24 + 24 unequal charges on the sphere S³ with the long-range repulsion −r

48 classical particles lie on the unit sphere in ℝ⁴: 24 of kind A with charge q = 1 and 24 of kind B with charge q = 4. A pair at chord distance r has the energy qq′ times −r. Enclose the lowest total energy E₀.

Bounds are rounded outwards (lower ones down, upper ones up). Unless stated otherwise, gaps come from the printed bounds.

With t = x·y = 1 − r²/2, two unit charges have f(t) = −(2 − 2t)^(1/2). The zonal polynomials of S³ are P₁ = t, P₂ = (4t² − 1)/3, P₃ = 2t³ − t, P₄ = (16t⁴ − 12t² + 1)/5, … By the addition theorem, Σ_ij z_i z_j P_k(t_ij) ≥ 0 for any weights z.

First take z = q. Then any h = Σ c_k P_k ≤ f with c₁, c₂, … ≥ 0 gives E₀ ≥ [14400c₀ − 408h(1)]/2, as Σq = 120 and Σq² = 408. That is the Delsarte–Yudin problem for M = 600/17 ≈ 35.294 equal particles. If their low multipoles vanished, a particle's partners would have Σ t^j = M⟨t^j⟩ − 1, with the uniform average ⟨t^j⟩, that is −1, 7.8235, −1, 3.4118, −1, 1.7574, … The best h of degree m touches f at the nodes t of their Gauss or Radau rule, with weights w, and proves 204 Σ w f. The table uses the unrounded t and w.
m | t (w) | f(t) | lower bound
1 | −0.029 (34.29) | −1.435 | −10038
2 | −1 (6.66), 0.205 (27.63) | −2.000, −1.261 | −9826.4
3 | −0.527 (16.42), 0.428 (17.88) | −1.747, −1.070 | −9753.8
4 | −1 (2.25), −0.325 (18.1), 0.512 (13.94) | −2.000, −1.628, −0.9877 | −9739.79
5 | −0.743 (7.35), −0.110 (16.04), 0.572 (10.91) | −1.867, −1.490, −0.9253 | −9734.59
6 | −1 (0.72), −0.648 (8.5), −0.051 (14.82), 0.584 (10.25) | −2.000, −1.816, −1.450, −0.9126 | −9734.01

A single h touches f at the same t for all pairs, whatever their charges. Instead give pairs of the kinds a and b their own h_ab = c_ab + Σ G_k[a, b] P_k ≤ f. If the matrices G_k are positive semidefinite, each multipole term T_k = ½ Σ_ij q_i q_j G_k[a_i, a_j] P_k(t_ij) is nonnegative, and E is a constant plus Σ_pairs qq′(f − h_ab) + Σ T_k. A certificate of degree 4, checked in interval arithmetic, is
h_AA = −1.362559 + 0.76775 P₁ + 0.17539 P₂ + 0.07117 P₃ + 0.02607 P₄
h_AB = −1.362611 + 0.76411 P₁ + 0.17016 P₂ + 0.063 P₃ + 0.01956 P₄
h_BB = −1.363163 + 0.76049 P₁ + 0.16509 P₂ + 0.05647 P₃ + 0.01503 P₄
The G_k pass an exact positivity test, with determinants 2.1×10⁻⁶, 7.1×10⁻⁷, 5.0×10⁻⁵, 9.2×10⁻⁶. The constant is qq′c_ab for each pair, less ½q² Σ_k G_k[a, a] for each particle:
E₀ ≥ 276 × (−1.362559) + 2304 × (−1.362611) + 4416 × (−1.363163) − 12 × 1.04038 − 192 × 0.99708 = −9739.173756.

Semidefinite programs give the best certificates. The middle columns are the dual optimum's nearest shell with at least 0.05 partners, as t (partners), and are uncertified.
degree | A around A | A around B | B around B | lower bound | seconds
1 | 0.012 (23) | −0.014 (24) | −0.04 (23) | −10037 | 0.07
2 | 0.269 (19.4) | 0.229 (19) | 0.188 (18.66) | −9826.1 | 0.1
4 | 0.639 (12.47) | 0.556 (8.18) | 0.475 (10.12) | −9739.17 | 0.2
6 | 0.792 (7.75) | 0.64 (5.01) | 0.525 (8.5) | −9732.833 | 0.3
8 | 0.814 (7.54) | 0.659 (3.57) | 0.528 (8.8) | −9732.490 | 0.4
13 | 0.832 (6.7) | 0.657 (3.17) | 0.535 (8.59) | −9732.307 | 0.7
22 | 0.832 (6.64) | 0.658 (3.17) | 0.535 (8.59) | −9732.305 | 1.2

The best of 667 numerical descents has its nearest pairs in these ranges (up to four in a row).
pairs | t (partners) | energy of all such pairs
A around A | 0.89 to −0.87 (22.58), −0.98 to −1 (0.42) | −372.3077
A around B | 0.76 to −0.96 (24) | −3165.9915
B around B | 0.59 to 0.37 (7.83), 0.23 to −0.57 (11.83), −0.65 to −0.93 (3.33) | −6193.5902
So −9732.305 ≤ E₀ ≤ −9731.889. Relative to the correlation energy (the 230.5 saved over random positions), the gap is 0.92% with a single h of degree 6, and with matrices 132% at degree 1, 41% at 2, 3.2% at 4, 0.41% at 6, 0.26% at 8, 0.18% at 13 and 0.18% at 22.

From unrounded values, the last gap comes from f − h on AB pairs (25%), f − h on BB pairs (24%), f − h on AA pairs (9%), T₅ (7%) and other terms, each no larger (35% in all). In the degree-22 certificate, the top eigenvectors of G₁, G₂, …, times the charges, weight a B 3.98, 3.83, 3.47, 2.88, 2.03, 0.99 times as much as an A, against the charge ratio 4.